Weighted cluster bounds for the spinless t–V model on the square lattice of plaquettes at n = 1/2

Spinless fermions move on an infinite two-dimensional lattice with sites A, B, C and D in each cell. Each cell's bonds, with the far end's cell offset in brackets, are of two types:
  α (in plaquettes): A–B, A–C, B–D, C–D, with t = 1, V = 1.5
  β (between plaquettes): B–A(1,0), D–C(1,0), C–A(0,1), D–B(0,1), with t = 0.3, V = 0.45
Each site has four bonds.

  H = Σ_bonds [−t T_ij + V q_i q_j],

with T_ij = c†_i c_j + h.c. and q_i = n_i − ½. There are n = 1/2 fermions per site, or 2 per cell, and e is the ground-state energy per site. How well do clusters of 2 to 14 sites bound e from below?

Bounds are rounded outwards (lower ones down, upper ones up). Unless stated otherwise, gaps and percentages come from the printed numbers.

Single bonds. First write H as a sum of two-site operators h.
  α, 4 per cell: h = −T_12 + 1.5 q_1 q_2. With N = 0 to 2 fermions the lowest levels are 0.375, −1.375 and 0.375.
  β, 4 per cell: h = −0.3 T_12 + 0.45 q_1 q_2. The levels are 0.1125, −0.4125 and 0.1125.
The minima add, so e ≥ [4 × (−1.375) + 4 × (−0.4125)]/4 = −1.7875.

Upper bounds come from trial states. Uncorrelated sites, filled at random, have energy 0. A Hartree–Fock state (densities that differ by up to 0.72 on equivalent sites) gives e ≤ −0.7950. Separate strips holding 3/4 of the bonds, in matrix-product states of bond dimension 20, give e ≤ −0.7852. A gap is the distance from a lower bound to −0.7950, relative to the energy 0.7950 gained over the uncorrelated sites.

Anderson's clusters. Averaging a ground state over the lattice's symmetries keeps its energy and gives equivalent terms equal means. All sites are equivalent. So if a cluster operator h has the same total coefficient, for each type of term, as one cell of H, then 4e = ⟨h⟩, which is at least the lowest level λ of h over all sectors of particle number. Particle–hole symmetry makes a chemical potential unnecessary. A cluster's means refer to the lowest state of h, or to a mixture if there are several. The table gives the lower bound on e when each total is shared equally, and when the shares are optimized. Sites are named by position, so B10 is site B of cell (1,0).
row | sites | shape | bonds | largest sector | equal weights | optimized | gap | seconds
(a) | B00 D00 A10 | path | 1α 1β | 3 | −1.4116 | −1.4116 | 78% | <0.1
(b) | B00 D00 A10 C10 | 4-ring | 2α 2β | 6 | −1.3814 | −1.3814 | 74% | <0.1
(c) | A00 B00 D00 A10 | star | 2α 1β | 6 | −1.0057 | −1.0057 | 27% | <0.1
(d) | A00 B00 C00 D00 A01 | 4-ring, one dangling site | 4α 1β | 10 | −0.9741 | −0.9187 | 16% | <0.1
(e) | B00 C00 D00 B01 C10 | star | 2α 2β | 10 | −0.9789 | −0.9789 | 23% | <0.1
(f) | A00 B00 C00 D00 A01 B01 | two 4-rings | 5α 2β | 20 | −0.9376 | −0.8701 | 9.4% | <0.1
(g) | A00 B00 C00 D00 B01 C10 | 4-ring, two dangling sites | 4α 2β | 20 | −0.8858 | −0.8603 | 8.2% | <0.1
(h) | A00 B00 C00 D00 A01 B01 C01 | two 4-rings, one dangling site | 6α 2β | 35 | −0.9074 | −0.8610 | 8.3% | 0.1
(i) | A00 B00 C00 D00 A01 B01 C10 | two 4-rings, one dangling site | 5α 3β | 35 | −0.9338 | −0.8454 | 6.3% | 0.1
(j) | A00 B00 C00 D00 A01 B01 C01 D01 | three 4-rings | 8α 2β | 70 | −0.9084 | −0.8472 | 6.6% | <0.1
(k) | B01 D01 C10 A11 B11 C11 D11 A12 | two 4-rings, two dangling sites | 5α 4β | 70 | −0.9600 | −0.8435 | 6.1% | 0.1
(l) | A00 B00 C00 D00 A01 B01 C01 D01 C10 | three 4-rings, one dangling site | 8α 3β | 126 | −0.8687 | −0.8307 | 4.5% | 0.3
(m) | A00 B00 C00 D00 A01 B01 D01 C10 A11 | three 4-rings, one dangling site | 6α 5β | 126 | −0.9136 | −0.8351 | 5.0% | 0.3
(n) | A00 B00 C00 D00 A01 B01 C01 D01 A10 C10 | four 4-rings | 9α 4β | 252 | −0.8837 | −0.8247 | 3.7% | 0.5
(o) | B00 C00 D00 A01 B01 D01 A10 C10 D10 A11 | three 4-rings, two dangling sites | 6α 6β | 252 | −0.9881 | −0.9507 | 20% | 0.3
(p) | A00 B00 C00 D00 A01 B01 C01 D01 A10 B10 C10 D10 | five 4-rings | 12α 4β | 924 | −0.8485 | −0.8177 | 2.9% | 0.7
(q) | B00 C00 D00 A01 B01 C01 D01 B02 C10 A11 B11 C11 | four 4-rings, three dangling sites | 8α 7β | 924 | −0.8940 | −0.8190 | 3.0% | 3
(r) | A00 B00 C00 D00 A01 B01 C01 D01 A10 B10 C10 D10 A11 B11 | seven 4-rings | 13α 7β | 3432 | −0.8486 | −0.8115 | 2.1% | 12
(s) | B00 C00 D00 A01 B01 C01 D01 B02 A10 C10 D10 A11 B11 C11 | six 4-rings, one dangling site | 10α 9β | 3432 | −0.9124 | −0.8181 | 2.9% | 21
With equal weights (h), (i), (j), (k), (m), (n), (o), (q), (r) and (s) each lose to some smaller cluster. Optimized, (i) with 7 sites beats every equal-weight row. At equal size, optimized (c) beats (b), (g) beats (f) and (k) beats (j) despite having fewer bonds.

Number the sites as listed, from 1. Row (d) has bonds α 12 13 24 34, β 35. Its optimized weights round to
  h = −1.3(T_12 + T_24)/2 − 2.7(T_13 + T_34)/2 − 1.2 T_35 − 0.01(q_1 q_2 + q_2 q_4)/2 + 6.01(q_1 q_3 + q_3 q_4)/2 + 1.8 q_3 q_5.
With 0, 1, 2, … fermions the lowest levels are about 1.95, −3.30, −3.674, −3.674, −3.30, 1.95. The proved minimum gives e ≥ −3.6745/4 ≥ −0.9187.

Row (f) has bonds α 12 13 24 34 56, β 35 46. Its optimized weights round to
  h = −0.81 T_12 − 1.32(T_13 + T_24)/2 − 1.34 T_34 − 0.53 T_56 − 1.2(T_35 + T_46)/2 + 4.14(q_1 q_3 + q_2 q_4)/2 + 2.71 q_3 q_4 − 0.85 q_5 q_6 + 1.8(q_3 q_5 + q_4 q_6)/2.
The levels are about 1.95, −2.49, −3.41, −3.481, −3.41, −2.49, 1.95. The proved minimum gives e ≥ −3.4807/4 ≥ −0.8702. A separate certificate, not shown, has less rounded coefficients, and its own minimum over all particle numbers gives −0.8701.

Row (g) has bonds α 12 13 24 34, β 45 46. Its optimized weights round to
  h = −1.52(T_12 + T_13)/2 − 2.48(T_24 + T_34)/2 − 1.2(T_45 + T_46)/2 + 0.53(q_1 q_2 + q_1 q_3)/2 + 5.47(q_2 q_4 + q_3 q_4)/2 + 1.8(q_4 q_5 + q_4 q_6)/2.
The levels are about 1.95, −2.86, −3.441, −3.24, −3.441, −2.86, 1.95. The proved minimum gives e ≥ −3.4410/4 ≥ −0.8603.

Row (l) has bonds α 12 13 24 34 56 57 68 78, β 35 46 49. In its certificate, h is the sum over rows of the coefficient times the average of the operators.
operators | equal share | mean at equal shares (uncertified) | optimized coefficient, rounded
T_ij on α bonds, total −4:
  T_12 | 1/8 | 0.68 | −0.46
  T_13 | 1/8 | 0.44 | −0.5
  T_24 | 1/8 | 0.33 | −0.65
  T_34 | 1/8 | 0.26 | −0.82
  T_56 | 1/8 | 0.31 | −0.56
  T_57 | 1/8 | 0.41 | −0.34
  T_68 | 1/8 | 0.47 | −0.39
  T_78 | 1/8 | 0.58 | −0.28
T_ij on β bonds, total −1.2:
  T_35 | 1/3 | 0.50 | −0.39
  T_46 | 1/3 | 0.34 | −0.5
  T_49 | 1/3 | 0.62 | −0.31
q_i q_j on α bonds, total 6:
  q_1 q_2 | 1/8 | −0.19 | −0.2
  q_1 q_3 | 1/8 | −0.13 | 0.74
  q_2 q_4 | 1/8 | −0.12 | 1.37
  q_3 q_4 | 1/8 | −0.11 | 2.1
  q_5 q_6 | 1/8 | −0.13 | 1.18
  q_5 q_7 | 1/8 | −0.14 | 0.75
  q_6 q_8 | 1/8 | −0.15 | 0.31
  q_7 q_8 | 1/8 | −0.17 | −0.25
q_i q_j on β bonds, total 1.8:
  q_3 q_5 | 1/3 | −0.16 | 0.46
  q_4 q_6 | 1/3 | −0.12 | 1.14
  q_4 q_9 | 1/3 | −0.18 | 0.2
The levels are about 1.95, −1.31, −2.79, −3.20, −3.323, −3.323, −3.20, −2.79, −1.31, 1.95. The proved minimum gives e ≥ −3.3231/4 ≥ −0.8308. A separate certificate with less rounded coefficients gives −0.8307. Equal weights let ⟨T_12⟩ exceed ⟨T_34⟩ by 0.42, and the optimum brings both to about 0.45.

Reweighting (l) gains 0.0380, or 52% of its gap at equal weights. By the unrounded bounds of separate runs, reweighting only T_ij gives 67% of that gain and only q_i q_j gives 67%.

The gap 0.0357 of (l) splits among the terms of H by the difference of their uncertified means:
term | coefficient per site | mean in the bound | in the best trial state | part of the gap
T_ij on α bonds | −1 | 0.4495 | 0.4348 | 0.0147
T_ij on β bonds | −0.3 | 0.3111 | 0.1140 | 0.0591
q_i q_j on α bonds | 1.5 | −0.1544 | −0.1774 | −0.0345
q_i q_j on β bonds | 0.45 | −0.1252 | −0.1333 | −0.0036

Result: −0.8115 ≤ e ≤ −0.7950, a gap of 2.1%. The lower bound comes from row (r), by a separate certificate that is not shown.